One proton and seven neutrons in the 0g9/2 shell with pairing and a quadrupole force: bounds on the lowest I = 2, T = 3 level

One proton and seven neutrons occupy one j = 9/2 orbit, a finite basis of 20 states, as in the simplest model of ⁸⁸Nb on a ⁸⁰Zr core. In MeV,
H = −2 n₀ − 0.88 n₁ − 0.65 n₂ − 0.35 n₃ − 0.02 n₄ + 0.29 n₅ + 0.48 n₆ + 0.48 n₇ + 0.18 n₈ − 0.55 n₉,
where n_J counts the pairs of angular momentum J = 0, …, 9 (isospin 1 for even J, 0 for odd). The pair energies are those of a quadrupole–quadrupole attraction, rounded, with a further 1 MeV of attraction for J = 0. Bound E, the lowest of the five levels with total spin I = 2 and isospin T = 3.

Bounds are rounded outwards (lower ones down, upper ones up), and the certificate's collected terms down. Gaps and percentages come from the printed numbers.

⟨H⟩ depends only on the mean n_J ≥ 0, so minimizing it under any conditions that every state obeys bounds E from below. There are 8·7/2 = 28 pairs, so E ≥ 28·(−2) = −56. Written as a sum over pairs, T² fixes Y = n₀ + n₂ + n₄ + n₆ + n₈ at T(T + 1)/2 + 3·8·6/8 = 24. Likewise I² fixes X = 2 n₁ + 6 n₂ + 12 n₃ + 20 n₄ + 30 n₅ + 42 n₆ + 56 n₇ + 72 n₈ + 90 n₉ at I(I + 1) + 8·6·j(j + 1) = 6 + 1188 = 1194. These sum rules give −24.95, at n₀ = 149/12, n₈ = 139/12 and n₉ = 4.

The square of the rank-k multipole operator (k = 2, …, 9) can't be negative. Recoupled into pairs, it is G_k = 8 + 2 Σ R_k(J) n_J ≥ 0, with R_k(J) = −10(−1)^J{9/2 9/2 J; 9/2 9/2 k} (a 6j symbol). The isovector one (k ≥ 1) is G′_k = 24 + 2 (Σ_(J even) − 3 Σ_(J odd)) R_k(J) n_J ≥ 0. The SO(5) quasi-spin Casimir gives n₀ = [(8 − v)(18 − v)/4 + t(t + 1) − 12]/10 at seniority v and reduced isospin t. State counting allows (v, t) = (2, 1), (4, 2) and (4, 1), with n₀ = 7/5, 4/5 and 2/5, so 2/5 ≤ n₀ ≤ 7/5.

Of these 19 inequalities the minimum violates ten. Each step imposes the violated one that raises the bound most. Only the closest runners-up are named, and bounds come from the unrounded minima.
1. G₃ = 8 − (6006 n₀ + 4550 n₁ + 2093 n₂ − 555 n₃ − 2429 n₄ − 2709 n₅ − 1120 n₆ + 1568 n₇ + 2940 n₈ − 1764 n₉)/3003 is −25.8 there. Imposing G₃ ≥ 0 gives E ≥ −10.90, at n₀ = 5.031, n₄ ≈ 10.23, n₈ ≈ 8.74 and n₉ = 4. In its place, n₀ ≤ 7/5 would give −10.91, G₅ (which was −22) would give −14.45 and G₉ (which was −17) would give −15.02.
2. Imposing n₀ ≤ 7/5 gives E ≥ −7.67, at n₀ = 7/5, n₂ ≈ 6.39, n₄ ≈ 7.14, n₈ ≈ 9.07 and n₉ = 4. In its place, G₉ (which was −4.6) would give −8.00, G′₁ (which was −9.9) would give −9.18 and G₅ (which was −5.5) would give −9.24.
3. G₉ = 8 − (92378 n₀ − 75582 n₁ + 50388 n₂ − 27132 n₃ + 11628 n₄ − 3876 n₅ + 969 n₆ − 171 n₇ + 19 n₈ − n₉)/46189 is −3.57 there. Imposing G₉ ≥ 0 gives E ≥ −6.35, at n₀ = 7/5, n₁ ≈ 0.881, n₂ ≈ 4.11, n₄ ≈ 8.54, n₈ ≈ 9.95 and n₉ ≈ 3.12. In its place, G′₁ (which was −9.9) would give −6.62.
4. G₄ = 8 + (2574 n₀ + 1534 n₁ + 39 n₂ − 1041 n₃ − 1051 n₄ − 51 n₅ + 984 n₆ + 664 n₇ − 1116 n₈ + 324 n₉)/1287 is −2.84 there. Imposing G₄ ≥ 0 gives E ≥ −5.82, at n₀ = 7/5, n₁ ≈ 0.8814, n₂ ≈ 4.378, n₄ ≈ 7.263, n₆ ≈ 1.634, n₈ ≈ 9.325 and n₉ ≈ 3.119.
Now all 19 hold. For a certificate, subtract the conditions with rounded multipliers, collect terms, and give all 28 pairs the lowest coefficient:
H ≥ H − 0.20149 G₃ − 1.0104 (7/5 − n₀) − 0.42833 G₉ − 0.18564 G₄ − 1.4134 (Y − 24) − 0.0088839 (X − 1194)
≥ 36.5907 − 1.5147 n₀ − 1.5147 n₁ − 1.5147 n₂ − 0.5953 n₃ − 1.5147 n₄ − 0.1869 n₅ − 1.5147 n₆ − 0.0097 n₇ − 1.5147 n₈ − 1.5147 n₉
≥ 36.5907 − 28·1.5147 ≥ −5.83. The unrounded certificate, which isn't printed, proves the stronger −5.82.
Leaving out one group at a time, the linear program falls to −9.88 without the odd-rank G_k, to −6.71 without seniority and to −6.35 without the even-rank G_k, and can spare the G′_k.

Trial states in this sector bound E from above. One of greatest G₂, with n_J ≈ 0.90, 0.23, 3.19, 0.62, 5.44, 0.93, 5.84, 1.06, 8.63, 1.16, gives E ≤ 0.10. The best I = 2, T = 3 vector in 82 determinants (40 ms), with n_J ≈ 1.19, 0.12, 3.20, 0.57, 4.99, 0.98, 5.93, 1.34, 8.68, 0.99, gives E ≤ −0.07. The best vector's excess of 5.76 MeV over −5.83 comes from the certificate's terms (multiplier times value in the unrounded state), led by 1.505·1.34 for n₇ (35%), 1.3278·0.983 for n₅ (23%), 0.18564·4.00 for G₄ (13%), 0.42833·1.36 for G₉ (10%) and 0.9194·0.568 for n₃ (9%).

For O of the form a†a†a† (T1) or a†a†a (T2), the three-body terms of O†O + OO† ≥ 0 cancel, which leaves 49 matrix conditions on the n_J, of size ≤ 10. Step 4 violates 19, above all T2 at rank 3/2 and isospin 1/2. That one implies 27 n₀ + 8 n₁ + 3 n₃ + 4 n₄ + 30 n₅ + 83 n₆ + 20 n₇ − 58 n₈ + 34 n₉ ≥ 0, where step 4 has −225, and this cut alone gives −5.11. With all 49, a minimum (uncertified) has n_J ≈ 1.40, 0.57, 3.81, 0.79, 5.43, 0.14, 4.65, 0.02, 8.71, 2.49.
conditions | E ≥ | gap | time
sum rules | −24.95 | 1414% | <1 ms
linear program | −5.82 | 327% | 3 ms
+ T1 | −4.89 | 274% | 40 ms
+ T2 | −3.68 | 205% | 90 ms
Gaps to the upper bound are shares of the 1.76 MeV of binding below 1.69, the mean energy of all T = 3 states. So −3.68 ≤ E ≤ −0.07 MeV, with the lower bound from the T2 row, whose own certificate isn't printed.

Nearby spins have these numbers of levels, two lower bounds and upper bound.
I | levels | linear program | + T1, T2 | E ≤
0 | 1 | −5.27 | −3.10 | 1.12
1 | 4 | −5.66 | −3.53 | 0.49
2 | 5 | −5.82 | −3.68 | −0.07
3 | 8 | −5.57 | −3.43 | −0.33
4 | 8 | −5.70 | −3.50 | −0.70
5 | 9 | −5.41 | −3.21 | −0.59
6 | 9 | −5.50 | −3.17 | −0.61
7 | 9 | −5.18 | −2.82 | −0.62
The lowest T = 3 level lies at or below −0.70. Run on all 16 possible spins, listed or not, the linear program excludes none. Adding T1 and T2 leaves I ≤ 12, the least bound among the rest being −0.12 at I = 13.